Three-index conditions on a few orbitals: the trans-hexatriene radical anion (C₆H₈⁻), (9e, 9o)

The model geometry is planar C2h, with these bond lengths in Å: C1–C2, C5–C6 1.37; C2–C3, C4–C5 1.40; C3–C4 1.40; C1–H1, C6–H7 1.08; C1–H2, C6–H8 1.08; C2–H3, C5–H6 1.09; C3–H4, C4–H5 1.09. Angles: C4–C3–C2 125°, C1–C2–C3 127°, H4–C3–C2 117°, H3–C2–C3 116°, H1–C1–C2 122°, H2–C1–C2 122°. Dihedrals: C4–C3–C2–C1 180°, C5–C4–C3–C2 180°, H1–C1–C2–C3 0°. H is the Coulomb Hamiltonian of 9 electrons in the 9 natural orbitals of a ²Bg CASSCF/6-31G solution, with 18 inner orbitals (9 ag, 1 au, 8 bu) kept full. This finite model is defined by its integrals in double precision, and its lower bounds say nothing about the continuum.

Orbitals (C2h labels; main atomic weights):
1 (bu): σ(C1–H2, C6–H8); H2/H8 1s 46%, C1/C6 2p 39%
2 (ag): σ(C1–H2, C6–H8); H2/H8 1s 47%, C1/C6 2p 39%
3 (bg): π(C–C); C2/C5 2p 53%, C1/C6 2p 37%
4 (au): π(C1–C2, C5–C6); C1/C6 2p 65%, C2/C5 2p 28%
5 (bg): π*(C–C); C1/C6 2p 47%, C3/C4 2p 41%
6 (au): π*(C–C); C2/C5 2p 52%, C1/C6 2p 35%
7 (bg): π*(C–C); C3/C4 2p 40%, C2/C5 2p 35%
8 (bu): σ*(C1–H2, C6–H8); H2/H8 1s 53%, C1/C6 2p 27%
9 (ag): σ*(C1–H2, C6–H8); H2/H8 1s 52%, C1/C6 2p 27%

The determinant Φ with occupations |222210000⟩ and unpaired spins up lies at −231.6581 hartree. E is H's lowest doublet eigenvalue, in millihartree (mEh) from there, and −E will be called the correlation energy. On which orbitals must T1 and T2′ be imposed to mend the DQG lower bound?

Energy bounds are rounded outwards (lower ones down, upper ones up). The gaps and percentages that follow come from the printed numbers.

⟨H⟩ is linear in the one- and two-electron density matrices (the moments), so its minimum under conditions that every state obeys is a lower bound, here certified in interval arithmetic. The minimizing moments are called the optimum. With annihilators a, occupations n = a†a and their total N, ⟨B†B⟩ ≥ 0 for any linear combination B of monomials aa (D), a†a† (Q) or a†a (G). For aaa (T1) or a†aa (T2), the three-electron terms cancel in ⟨B†B + BB†⟩ ≥ 0. T2′ is ⟨B†B + CC†⟩ ≥ 0, where C is of type a†aa and B adds single annihilators to it. With S_z = S = 1/2, the sum rules are ⟨X(N↑ − 5)⟩ = ⟨X(N↓ − 4)⟩ = ⟨XS₊⟩ = 0 for X = 1 or a†a.

Full CI (2,220 ²Bg functions) gives a state Ψ with the leading weights |222210000⟩ 0.903, |222111000⟩ 0.022, |221111100⟩ 0.011, |221210100⟩ 0.010, |222012000⟩ 0.0095, |112210011⟩ 0.0074 and occupations 1.980, 1.980, 1.955, 1.923, 1.008, 0.077, 0.037, 0.020, 0.020. Ψ proves E ≤ −87.9160 and is numerically exact, so a lower bound's gap to that is its own slack. DQG gives E ≥ −94.17 in 3.3 s, a gap of 6.254 mEh, or 7.1% of the correlation energy.

Restricted to k orbitals, T1 and T2′ are matrices with one row for each operator, or C(2k,3) + 2k C(2k,2) + 2k rows. The DQG optimum, with (uncertified) occupations 1.979, 1.979, 1.951, 1.916, 1.008, 0.085, 0.040, 0.021, 0.021, violates them by over 10⁻⁵ on 2 of the 36 pairs, 21 of the 84 triples and 78 of the 126 quadruples of orbitals. An eigenvalue is the least value of a condition's mean square over B with coefficients of norm 1. Each line below adds the conditions on one of the most violated sets to DQG, or on all sets of a size at once, as separate matrices.
orbitals | rows | lowest eigenvalue | E ≥ | DQG gap closed
{1,2} | 32 | −0.0012 | −94.17 | 0%
{8,9} | 32 | −0.00097 | −94.17 | 0%
{3,6,7} | 116 | −0.0031 | −94.12 | 0.8%
{3,5,7} | 116 | −0.0028 | −93.97 | 3.2%
{1,2,4} | 116 | −0.0025 | −94.16 | 0.2%
{3,5,6,7} | 288 | −0.0045 | −93.70 | 7.5%
{3,4,5,6} | 288 | −0.0041 | −93.99 | 2.9%
{3,4,5,7} | 288 | −0.0039 | −93.78 | 6.2%
{3,4,6,7} | 288 | −0.0036 | −94.03 | 2.2%
all pairs | 1152 | – | −94.17 | 0%

Now grow the best of those quadruples, 3 [π(C–C)] and 5, 6, 7 [π*(C–C)], by adding each time the orbital that exposes the lowest eigenvalue. The DQG optimum violates T1 on the set. For B = a₇↑a₆↑a₅↑ (braces are anticommutators), {B†, B} = n₅↑n₆↑n₇↑ + (1−n₅↑)(1−n₆↑)(1−n₇↑) = 1 − n₅↑ − n₆↑ − n₇↑ + n₅↑n₆↑ + n₅↑n₇↑ + n₆↑n₇↑ has the mean 0.0011 in Ψ, but −0.0014 in that optimum.
The DQG optimum violates T2′ on the set. Take B₁ = a†₅↓a₆↑a₅↑, B₂ = a†₇↓a₆↑a₅↑, B₃ = a†₃↓a₆↑a₅↑ and B₄ = a†₆↓a₇↑a₅↑.
rounded mean of | Ψ | DQG
{B₁†, B₁} = n₅↑(1−n₅↓)n₆↑ + (1−n₅↑)n₅↓(1−n₆↑) = n₅↓ − n₅↑n₅↓ + n₅↑n₆↑ − n₅↓n₆↑ | 0.03208 | 0.03345
{B₂†, B₂} = n₅↑n₆↑(1−n₇↓) + (1−n₅↑)(1−n₆↑)n₇↓ | 0.02575 | 0.02756
{B₃†, B₃} = (1−n₃↓)n₅↑n₆↑ + n₃↓(1−n₅↑)(1−n₆↑) | 0.01399 | 0.01143
{B₄†, B₄} = n₅↑(1−n₆↓)n₇↑ + (1−n₅↑)n₆↓(1−n₇↑) | 0.00994 | 0.00784
{B₁†, B₂} = −[n₅↑n₆↑ − (1−n₅↑)(1−n₆↑)]a†₇↓a₅↓ = (1 − n₅↑ − n₆↑)a†₇↓a₅↓ | −0.00608 | −0.00791
{B₁†, B₃} = −[n₅↑n₆↑ − (1−n₅↑)(1−n₆↑)]a†₃↓a₅↓ = (1 − n₅↑ − n₆↑)a†₃↓a₅↓ | −0.00562 | −0.00681
{B₁†, B₄} = [n₅↑ + (1−n₅↑)]a†₆↑a†₆↓a₇↑a₅↓ = a†₆↑a†₆↓a₇↑a₅↓ | −0.00840 | −0.00639
{B₂†, B₃} = −[n₅↑n₆↑ − (1−n₅↑)(1−n₆↑)]a†₃↓a₇↓ = (1 − n₅↑ − n₆↑)a†₃↓a₇↓ | −0.00388 | −0.00370
{B₂†, B₄} = −[n₅↑ + (1−n₅↑)]a†₆↑a†₆↓a₇↓a₇↑ = −a†₆↑a†₆↓a₇↓a₇↑ | −0.00697 | −0.00766
{B₃†, B₄} = [n₅↑ + (1−n₅↑)]a†₆↑a†₆↓a₇↑a₃↓ = a†₆↑a†₆↓a₇↑a₃↓ | −0.00187 | −0.00288
For B = 2B₁ + 2B₂ + 3B₃ + 4B₄, the last column gives ⟨B†B + BB†⟩ = 4×0.03345 + 4×0.02756 + 9×0.01143 + 16×0.00784 − 8×0.00791 − 12×0.00681 − 16×0.00639 − 12×0.00370 − 16×0.00766 − 24×0.00288 = −0.01097, against 0.06283 in Ψ. With 288 rows on {3,5,6,7} (3.0 s), E ≥ −93.70: 7.5% of the DQG gap is closed.

Adding orbital 1, 2, 4, 8 or 9 would expose an eigenvalue of −0.0017, −0.0017, −0.0057, −0.0016 or −0.00068, so 4 [π(C1–C2, C5–C6)] is next. The previous optimum violates T1 on the enlarged set. Take B₁ = a₇↓a₅↓a₄↓ and B₂ = a₆↓a₅↓a₃↓.
rounded mean of | Ψ | optimum
{B₁†, B₁} = n₄↓n₅↓n₇↓ + (1−n₄↓)(1−n₅↓)(1−n₇↓) = 1 − n₄↓ − n₅↓ − n₇↓ + n₄↓n₅↓ + n₄↓n₇↓ + n₅↓n₇↓ | 0.0180 | 0.0178
{B₂†, B₂} = n₃↓n₅↓n₆↓ + (1−n₃↓)(1−n₅↓)(1−n₆↓) | 0.0062 | 0.0036
{B₁†, B₂} = [n₅↓ + (1−n₅↓)]a†₄↓a†₇↓a₆↓a₃↓ = a†₄↓a†₇↓a₆↓a₃↓ | 0.0095 | 0.0097
In the last column the cross term's size exceeds the Cauchy–Schwarz limit √(0.0178×0.0036) = 0.0080. For B = B₁ − 2B₂, ⟨B†B + BB†⟩ = 0.0178 + 4×0.0036 − 4×0.0097 = −0.0066, against 0.0048 in Ψ.
The previous optimum violates T2′ on the enlarged set. Take B₁ = a†₆↑a₄↓a₃↓, B₂ = a†₅↑a₅↓a₃↓, B₃ = a†₅↑a₇↓a₃↓ and B₄ = a†₅↑a₆↓a₄↓.
rounded mean of | Ψ | optimum
{B₁†, B₁} = n₃↓n₄↓(1−n₆↑) + (1−n₃↓)(1−n₄↓)n₆↑ = n₆↑ + n₃↓n₄↓ − n₃↓n₆↑ − n₄↓n₆↑ | 0.9226 | 0.9243
{B₂†, B₂} = n₃↓(1−n₅↑)n₅↓ + (1−n₃↓)n₅↑(1−n₅↓) | 0.0298 | 0.0280
{B₃†, B₃} = n₃↓(1−n₅↑)n₇↓ + (1−n₃↓)n₅↑(1−n₇↓) | 0.0142 | 0.0124
{B₄†, B₄} = n₄↓(1−n₅↑)n₆↓ + (1−n₄↓)n₅↑(1−n₆↓) | 0.0119 | 0.0119
{B₁†, B₂} = −[n₃↓ + (1−n₃↓)]a†₄↓a†₅↑a₆↑a₅↓ = −a†₄↓a†₅↑a₆↑a₅↓ | 0.1198 | 0.1255
{B₁†, B₃} = [n₃↓ + (1−n₃↓)]a†₄↓a†₅↑a₇↓a₆↑ = a†₄↓a†₅↑a₇↓a₆↑ | 0.0163 | 0.0210
{B₁†, B₄} = −[n₄↓ + (1−n₄↓)]a†₃↓a†₅↑a₆↓a₆↑ = −a†₃↓a†₅↑a₆↓a₆↑ | 0.0212 | 0.0001
{B₂†, B₃} = [n₃↓(1−n₅↑) − (1−n₃↓)n₅↑]a†₅↓a₇↓ = (n₃↓ − n₅↑)a†₅↓a₇↓ | −0.0014 | −0.0018
{B₂†, B₄} = [(1−n₅↑) + n₅↑]a†₃↓a†₅↓a₆↓a₄↓ = a†₃↓a†₅↓a₆↓a₄↓ | 0.0088 | 0.0081
{B₃†, B₄} = [(1−n₅↑) + n₅↑]a†₃↓a†₇↓a₆↓a₄↓ = a†₃↓a†₇↓a₆↓a₄↓ | 0.0068 | 0.0063
For B = B₁ − 6B₂ − 5B₃ + 6B₄, the last column gives ⟨B†B + BB†⟩ = 0.9243 + 36×0.0280 + 25×0.0124 + 36×0.0119 − 12×0.1255 − 10×0.0210 + 12×0.0001 − 60×0.0018 − 72×0.0081 − 60×0.0063 = −0.1133, against 0.3070 in Ψ. With 580 rows on {3,4,5,6,7} (3.9 s), E ≥ −92.43: 28% of the DQG gap is closed.

Adding orbital 1, 2, 8 or 9 would expose an eigenvalue of −0.0030, −0.0018, −0.0023 or −0.00083, so 1 [σ(C1–H2, C6–H8)] is next. The previous optimum violates T1 on the enlarged set. Take B₁ = a₄↑a₃↓a₁↑, B₂ = a₄↓a₃↑a₁↑, B₃ = a₆↓a₃↑a₁↑ and B₄ = a₇↓a₄↑a₁↑.
rounded mean of | Ψ | optimum
{B₁†, B₁} = n₁↑n₃↓n₄↑ + (1−n₁↑)(1−n₃↓)(1−n₄↑) = 1 − n₁↑ − n₃↓ − n₄↑ + n₁↑n₃↓ + n₁↑n₄↑ + n₃↓n₄↑ | 0.94330 | 0.94271
{B₂†, B₂} = n₁↑n₃↑n₄↓ + (1−n₁↑)(1−n₃↑)(1−n₄↓) | 0.93680 | 0.93653
{B₃†, B₃} = n₁↑n₃↑n₆↓ + (1−n₁↑)(1−n₃↑)(1−n₆↓) | 0.01985 | 0.01932
{B₄†, B₄} = n₁↑n₄↑n₇↓ + (1−n₁↑)(1−n₄↑)(1−n₇↓) | 0.00777 | 0.00608
{B₁†, B₂} = [n₁↑ + (1−n₁↑)]a†₃↓a†₄↑a₄↓a₃↑ = a†₃↓a†₄↑a₄↓a₃↑ | −0.00848 | −0.00915
{B₁†, B₃} = [n₁↑ + (1−n₁↑)]a†₃↓a†₄↑a₆↓a₃↑ = a†₃↓a†₄↑a₆↓a₃↑ | −0.00158 | −0.00201
{B₁†, B₄} = −[n₁↑n₄↑ − (1−n₁↑)(1−n₄↑)]a†₃↓a₇↓ = (1 − n₁↑ − n₄↑)a†₃↓a₇↓ | −0.04176 | −0.04282
{B₂†, B₃} = [n₁↑n₃↑ − (1−n₁↑)(1−n₃↑)]a†₄↓a₆↓ = −(1 − n₁↑ − n₃↑)a†₄↓a₆↓ | −0.06542 | −0.06632
{B₂†, B₄} = [n₁↑ + (1−n₁↑)]a†₃↑a†₄↓a₇↓a₄↑ = a†₃↑a†₄↓a₇↓a₄↑ | −0.00318 | −0.00329
{B₃†, B₄} = [n₁↑ + (1−n₁↑)]a†₃↑a†₆↓a₇↓a₄↑ = a†₃↑a†₆↓a₇↓a₄↑ | 0.00821 | 0.00864
For B = B₁ − B₂ − 12B₃ + 21B₄, the last column gives ⟨B†B + BB†⟩ = 0.94271 + 0.93653 + 144×0.01932 + 441×0.00608 + 2×0.00915 + 24×0.00201 − 42×0.04282 − 24×0.06632 + 42×0.00329 − 504×0.00864 = −0.19736, against 0.89167 in Ψ. With 1,024 rows on {1,3,4,5,6,7} (3.7 s), E ≥ −92.40: 28% of the DQG gap is closed.

Adding orbital 2, 8 or 9 would expose an eigenvalue of −0.0036, −0.0019 or −0.0017, so 2 [σ(C1–H2, C6–H8)] is next. The previous optimum violates T1 on the enlarged set. Take B₁ = a₆↓a₃↓a₂↓, B₂ = a₆↓a₄↓a₁↓, B₃ = a₇↓a₃↓a₁↓ and B₄ = a₇↓a₄↓a₂↓.
rounded mean of | Ψ | optimum
{B₁†, B₁} = n₂↓n₃↓n₆↓ + (1−n₂↓)(1−n₃↓)(1−n₆↓) = 1 − n₂↓ − n₃↓ − n₆↓ + n₂↓n₃↓ + n₂↓n₆↓ + n₃↓n₆↓ | 0.01796 | 0.01994
{B₂†, B₂} = n₁↓n₄↓n₆↓ + (1−n₁↓)(1−n₄↓)(1−n₆↓) | 0.00870 | 0.00962
{B₃†, B₃} = n₁↓n₃↓n₇↓ + (1−n₁↓)(1−n₃↓)(1−n₇↓) | 0.00595 | 0.00632
{B₄†, B₄} = n₂↓n₄↓n₇↓ + (1−n₂↓)(1−n₄↓)(1−n₇↓) | 0.00651 | 0.00579
{B₁†, B₂} = [n₆↓ + (1−n₆↓)]a†₂↓a†₃↓a₄↓a₁↓ = a†₂↓a†₃↓a₄↓a₁↓ | −0.00004 | 0.00024
{B₁†, B₃} = [n₃↓ + (1−n₃↓)]a†₂↓a†₆↓a₇↓a₁↓ = a†₂↓a†₆↓a₇↓a₁↓ | −0.00023 | −0.00063
{B₁†, B₄} = [n₂↓ + (1−n₂↓)]a†₃↓a†₆↓a₇↓a₄↓ = a†₃↓a†₆↓a₇↓a₄↓ | 0.00950 | 0.00983
{B₂†, B₃} = [n₁↓ + (1−n₁↓)]a†₄↓a†₆↓a₇↓a₃↓ = a†₄↓a†₆↓a₇↓a₃↓ | 0.00678 | 0.00699
{B₂†, B₄} = [n₄↓ + (1−n₄↓)]a†₁↓a†₆↓a₇↓a₂↓ = a†₁↓a†₆↓a₇↓a₂↓ | −0.00023 | −0.00036
{B₃†, B₄} = [n₇↓ + (1−n₇↓)]a†₁↓a†₃↓a₄↓a₂↓ = a†₁↓a†₃↓a₄↓a₂↓ | −0.00004 | 0.00118
For B = 2B₁ − 2B₂ + 3B₃ − 3B₄, the last column gives ⟨B†B + BB†⟩ = 4×0.01994 + 4×0.00962 + 9×0.00632 + 9×0.00579 − 8×0.00024 − 12×0.00063 − 12×0.00983 − 12×0.00699 − 12×0.00036 − 18×0.00118 = −0.00965, against 0.01894 in Ψ.
The previous optimum violates T2′ on the enlarged set. Take B₁ = a†₁↑a₄↓a₁↓ and B₂ = a†₂↑a₄↓a₂↓.
rounded mean of | Ψ | optimum
{B₁†, B₁} = (1−n₁↑)n₁↓n₄↓ + n₁↑(1−n₁↓)(1−n₄↓) = n₁↑ − n₁↑n₁↓ − n₁↑n₄↓ + n₁↓n₄↓ | 0.0047 | 0.0037
{B₂†, B₂} = (1−n₂↑)n₂↓n₄↓ + n₂↑(1−n₂↓)(1−n₄↓) | 0.0047 | 0.0034
{B₁†, B₂} = [n₄↓ + (1−n₄↓)]a†₁↓a†₂↑a₂↓a₁↑ = a†₁↓a†₂↑a₂↓a₁↑ | −0.0041 | −0.0043
In the last column the cross term's size exceeds the Cauchy–Schwarz limit √(0.0037×0.0034) = 0.0035. For B = B₁ + B₂, ⟨B†B + BB†⟩ = 0.0037 + 0.0034 − 2×0.0043 = −0.0015, against 0.0012 in Ψ. With 1,652 rows on {1,2,3,4,5,6,7} (8.2 s), E ≥ −91.90: 36% of the DQG gap is closed.

Adding orbital 8 or 9 would expose an eigenvalue of −0.0033 or −0.0030, so 8 [σ*(C1–H2, C6–H8)] is next. With 2,496 rows on {1,2,3,4,5,6,7,8} (21 s), E ≥ −91.60: 41% of the DQG gap is closed.

Orbital 9 [σ*(C1–H2, C6–H8)] comes last. With 3,588 rows on {1,2,3,4,5,6,7,8,9} (36 s), E ≥ −88.0307: 98% of the DQG gap is closed, and 0.1147 mEh (0.13% of the correlation energy) is left.